Sums of squares for a spin-½ chain with XIZ, ZIX, XYY, YYX and X terms

Each site n ∈ ℤ has a spin ½, with Pauli matrices Xₙ, Yₙ, Zₙ, and

H = Σₙ [XₙZₙ₊₂ + ZₙXₙ₊₂ − 0.75 (XₙYₙ₊₁Yₙ₊₂ + YₙYₙ₊₁Xₙ₊₂) + 0.5 Xₙ].

Bound the ground-state energy per site, e, by writing H as a constant plus squares.

Bounds are rounded outwards (lower ones down, upper ones up). Gaps come from the printed numbers.

Term by term, e ≥ −4. Anticommuting terms do better, with a term shared among its translates where that helps: (X₁Z₃ − 0.375X₁Y₂Y₃ − 0.375X₂Y₃Y₄ + 0.5X₃)² = 1.53125 and (0.5Z₁X₃ − 0.25Y₁Y₂X₃ − 0.25Y₂Y₃X₄ + 0.5Z₃X₅ − 0.25Y₃Y₄X₅)² = 0.6875, so e ≥ −√1.53125 − √0.6875 ≥ −2.067.

A square A†A has a nonnegative mean, and a Pauli string's lies in [−1, 1]. Write ≃ for equality once summed over translates.
A = 7 + 2X₃ − Z₃ + 3Z₁X₃ + 4Z₃X₅ − Y₁Y₂X₃ − 2Y₂Y₃X₄ − 2Y₃Y₄X₅ has A†A = 88 + 12Z₁ + 28X₃ − 14Z₃ − 8X₅ − 4Y₁Y₂ + 42Z₁X₃ + 56Z₃X₅ − 14Y₁Y₂X₃ − 28Y₂Y₃X₄ − 28Y₃Y₄X₅ ≃ 88 + 20X₁ − 2Z₁ − 4Y₁Y₂ + 98Z₁X₃ − 70Y₁Y₂X₃.
B = 9 + 3X₃ − Z₃ + Y₂Y₃ + 4X₁Z₃ + 4X₃Z₅ − 2X₁Y₂Y₃ − 2X₂Y₃Y₄ − 2X₃Y₄Y₅ has B†B = 136 − 12X₁ + 54X₃ − 18Z₃ + 24Z₅ + 18Y₂Y₃ − 12Y₄Y₅ + 72X₁Z₃ + 72X₃Z₅ − 36X₁Y₂Y₃ − 36X₂Y₃Y₄ − 36X₃Y₄Y₅ ≃ 136 + 42X₁ + 6Z₁ + 6Y₁Y₂ + 144X₁Z₃ − 108X₁Y₂Y₃.
The summand of H is then ≃ 0.0102 A†A + 0.0069 B†B − 1.836 + 0.0062 X₁ − 0.021 Z₁ − 0.0006 Y₁Y₂ + 0.0064 X₁Z₃ + 0.0004 Z₁X₃ − 0.0048 X₁Y₂Y₃ − 0.036 Y₁Y₂X₃, so e ≥ −1.9114, after subtracting the sizes of the leftover strings.

Matrix-product states of bond dimension χ give e ≤ −1.602 (χ = 2), −1.718 (χ = 4) and −1.722 (χ = 8 to 32). From its unrounded means, the best has ⟨A†A⟩ = 7.04 and ⟨B†B⟩ = 10. With their weights these contribute 0.072 + 0.069 = 0.141 to its excess of about 0.189 over −1.9114, and the leftover strings the rest. The best product state found has −1.368, which puts the correlation energy at about 0.354. Gaps to −1.722 below are fractions of that.

A semidefinite program finds the best squares built from all strings, of limited length, in a window of sites, with leftover terms of H bounded by their size:

most factors | most sites spanned | window | strings | e ≥ | gap | time
1 | 1 | 4 | 13 | −3.562 | 520% | 0.02 s
1 | 1 | 12 | 37 | −3.547 | 516% | 0.03 s
2 | 2 | 4 | 40 | −2.259 | 152% | 0.03 s
2 | 2 | 10 | 112 | −2.106 | 108% | 0.4 s
2 | 3 | 6 | 100 | −1.803 | 23% | 0.2 s
3 | 3 | 4 | 112 | −2.255 | 151% | 0.1 s
3 | 3 | 6 | 208 | −1.766 | 12% | 2 s
2 | 3 | 10 | 184 | −1.775 | 15% | 2 s

So −1.766 ≤ e ≤ −1.722. The lower bound comes from the row (3, 3, 6), by a separate certificate that is not printed. The row (2, 3, 6) falls from −1.803 to −1.902 when the squares may not use Yₙ anywhere, −1.854 without ZₙZₙ₊₂, −1.848 without XₙXₙ₊₂, −1.827 without YₙXₙ₊₂, −1.827 without XₙYₙ₊₂, −1.826 without Zₙ, −1.816 without Xₙ and −1.811 without XₙYₙ₊₁. Other strings, which it uses no more than these, were not tested.

uncertified mean | best row's optimum | trial state
XₙZₙ₊₂ | −0.578 | −0.538
ZₙXₙ₊₂ | −0.578 | −0.538
XₙYₙ₊₁Yₙ₊₂ | 0.219 | 0.221
YₙYₙ₊₁Xₙ₊₂ | 0.219 | 0.221
Xₙ | −0.563 | −0.633
Zₙ | 0.463 | 0.517
YₙYₙ₊₁ | −0.201 | −0.216